Ising model on the square bilayer, with J₁, J₁′, J₂′ and h

The infinite square bilayer consists of the integer points (x, y, z) with z = 0 or 1, with metric R² = x² + y² + z². Each site has a spin σ = ±1, and H = Σ J σᵢσⱼ − Σ h σᵢ, counting each pair once, with couplings labelled by symmetry class.

class | R² | example | pairs per site
1 | 1 | (0,0,0) to (1,0,0), Δz = 0 | 2
1′ | 1 | (0,0,0) to (0,0,1), Δz = ±1 | 1/2
2′ | 2 | (0,0,0) to (1,1,0), Δz = 0 | 2

Bound the ground-state energy per site, E₀, for (J₁, J₁′, J₂′, h) = (2, 1, 1, 9), (3, −3, 1, 11), (3, −2, 2, 3), (3, 1, 2, 7), (3, 2, 1, 1) and (−3, −2, 1, 1).

With spatial averages M = ⟨σ⟩ and C = ⟨σᵢσⱼ⟩, the energy per site is E = 2J₁C₁ + (1/2)J₁′C₁′ + 2J₂′C₂′ − hM. An inequality that holds in every state of a small cluster can be averaged over all the cluster's symmetry images. That makes it a linear constraint on these moments in any configuration, periodic or not. Below, a, b, c, … are the values on a cluster's sites, in order, and brackets give the classes of their pairs. Each step adds a constraint that the last optimum violates, and minimizes E again. The steps were picked from a wider search, with the final certificate known.

For (2, 1, 1, 9), E = −9M + 4C₁ + (1/2)C₁′ + 2C₂′. Term by term, E ≥ −31/2 at the moments (M, C₁, C₁′, C₂′) = (1, −1, −1, −1).
On the pair a (0,0,0), b (1,0,0) [in class 1], L₁ = ⟨(1−a)(1−b)⟩ = 1 − 2M + C₁ ≥ 0. It was −2 at the last optimum; now linear programming gives E ≥ −15/2 at (1, 1, −1, −1).
On (0,0,0), (1,1,0) [in class 2′], L₂ = ⟨(1−a)(1−b)⟩ = 1 − 2M + C₂′ ≥ 0. It was −2; now E ≥ −13/2 at (0, −1, −1, −1).
On the right triangle a (0,0,0), b (1,0,0), c (0,1,0) [ab, ac in class 1; bc in 2′], ⟨(a+b+c)²⟩ = 3 + 4C₁ + 2C₂′ ≥ 1, as the sum is odd, so L₃ = 1 + 2C₁ + C₂′ ≥ 0. It was −2; now E ≥ −11/2 at (1/3, −1/3, −1, −1/3).
On (0,0,0), (0,0,1) [in class 1′], L₄ = ⟨(1−a)(1−b)⟩ = 1 − 2M + C₁′ ≥ 0. It was −2/3; now E ≥ −31/6 at (1/3, −1/3, −1/3, −1/3).
On the square a (0,0,0), b (1,0,0), c (0,1,0), d (1,1,0) [ab, ac, bd, cd in 1; ad, bc in 2′], ⟨(a+b+c+d−1)²⟩ = 5 − 8M + 8C₁ + 4C₂′ ≥ 1, so L₅ = 1 − 2M + 2C₁ + C₂′ ≥ 0. It was −2/3; now E ≥ −9/2 at (1/2, 0, 0, 0).
The certificate is E + 9/2 = 2L₁ + L₂ + (1/2)L₄ + L₅, in which no term is negative. From above, a search of periodic cells suggests σ = −1 only at (0,0,0), (1,0,1), with periods (2,0,0), (0,2,0) (8-site cell). Per cell 8 of 16, 2 of 4 and 8 of 16 pairs are antiparallel, which matches the optimum, so E₀ = −9/2.
Relative to the ordering energy (a uniformly random configuration’s energy minus this one’s), 9/2, the gap went 244%, 67%, 44%, 22%, 15%, 0, and dropping one constraint reopens it to 44% (L₁), 44% (L₂), 11% (L₄) or 15% (L₅). For general couplings the multipliers are (h − J₁′ − 4J₂′)/2 on L₁, (4J₂′ + h − 4J₁ − J₁′)/4 on L₂, J₁′/2 on L₄ and (4J₁ + J₁′ + 4J₂′ − h)/4 on L₅. Varying h alone, the proof holds for 5 ≤ h ≤ 13. Below 5 the structure is beaten by σ = −1 only where y + z ≡ 0 mod 2 (4-site cell), with moments (0, 0, −1, −1). Above 13 it is beaten by σ = +1 everywhere, with moments (1, 1, 1, 1).

For (3, −3, 1, 11), E = −11M + 6C₁ − (3/2)C₁′ + 2C₂′. With L₁ to L₅, E ≥ −7 at (1/2, 0, 1, 0).
The certificate is E + 7 = (7/2)L₁ + (3/4)L₂ + (5/4)L₅ + (3/2)(1 − C₁′). Take σ = −1 only at (0,0,0), (0,0,1), with periods (2,0,0), (0,2,0) (8-site cell). Per cell 8 of 16, 0 of 4 and 8 of 16 pairs are antiparallel, which matches the optimum, so E₀ = −7.
Relative to the ordering energy, 7, dropping one constraint reopens the gap to 50% (L₁), 21% (L₂) or 12% (L₅). The simpler choice of σ = −1 only where x + y ≡ 0 mod 2 (4-site cell) has moments (0, −1, 1, 1), so the certificate's nonzero term is L₂ = 2, and it lies (3/4)·2 = 3/2 above the lower bound.

For (3, −2, 2, 3), E = −3M + 6C₁ − C₁′ + 4C₂′. With L₁ to L₅, E ≥ −5 at (0, 0, 1, −1).
The certificate is E + 5 = (3/2)L₃ + (3/2)L₅ + (1 − C₁′) + (1 + C₂′). Take σ = −1 only where y ≡ 0 mod 2 (4-site cell). Per cell 4 of 8, 0 of 2 and 8 of 8 pairs are antiparallel, which matches the optimum, so E₀ = −5.
Relative to the ordering energy, 5, dropping one constraint reopens the gap to 60% (L₃) or 6.7% (L₅). As C₁ = (1/2)L₃ − (1/2)(1 + C₂′), any configuration within ε of E₀ has −(1/2)ε ≤ C₁ ≤ (1/3)ε.

For (3, 1, 2, 7), E = −7M + 6C₁ + (1/2)C₁′ + 4C₂′. With L₁ to L₅, E ≥ −9/2 at (0, 0, −1, −1).
The certificate is E + 9/2 = (1/2)L₂ + 3L₅ + (1/2)(1 + C₁′) + (1/2)(1 + C₂′). Take σ = −1 only where y + z ≡ 0 mod 2 (4-site cell). Per cell 4 of 8, 2 of 2 and 8 of 8 pairs are antiparallel, which matches the optimum, so E₀ = −9/2.
Relative to the ordering energy, 9/2, dropping one constraint reopens the gap to 30% (L₅). Dropping just L₂ costs nothing. For general couplings the multipliers are (h − 2J₁)/2 on L₂, J₁ on L₅, J₁′/2 on (1 + C₁′) and (4J₂′ − h)/2 on (1 + C₂′). Varying h alone, the proof holds for 6 ≤ h ≤ 8.

For (3, 2, 1, 1), E = −M + 6C₁ + C₁′ + 2C₂′. With L₁ to L₅, E ≥ −5 at (0, −1, −1, 1).
The certificate is E + 5 = (3/2)L₃ + (1/2)L₅ + 2(1 + C₁) + (1 + C₁′). Take σ = −1 only where x + y + z ≡ 0 mod 2 (4-site cell). Per cell 8 of 8, 2 of 2 and 0 of 8 pairs are antiparallel, which matches the optimum, so E₀ = −5.
Relative to the ordering energy, 5, dropping one constraint reopens the gap to 60% (L₃). Dropping just L₅ costs nothing. The simpler choice of σ = −1 only where z ≡ 1 mod 2 (2-site cell) has moments (0, 1, −1, 1), so the certificate's nonzero terms are L₃ = 4, L₅ = 4 and 1 + C₁ = 2, and it lies (3/2)·4 + (1/2)·4 + 2·2 = 12 above the lower bound.

For (−3, −2, 1, 1), E = −M − 6C₁ − C₁′ + 2C₂′. With L₁ to L₅, E ≥ −9 at (0, 1, 1, −1).
On the sites of L₃, (b+c−a)² ≥ 1 gives L₆ = 1 − 2C₁ + C₂′ ≥ 0. It was −2; now E ≥ −6 at (1, 1, 1, 1).
The certificate is E + 6 = (1/2)L₂ + (3/2)L₆ + 3(1 − C₁) + (1 − C₁′). Take σ = +1 everywhere. Per cell 0 of 4, 0 of 1 and 0 of 4 pairs are antiparallel, which matches the optimum, so E₀ = −6.
Relative to the ordering energy, 6, the gap went 50%, 0, and dropping one constraint reopens it to 50% (L₆). Dropping just L₂ costs nothing. As C₂′ = 1 + L₆ − 2(1 − C₁), and C₂′ ≤ 1 always, any configuration within ε of E₀ has 1 − (2/3)ε ≤ C₂′ ≤ 1.

The searches whose results were kept took 0.4 s.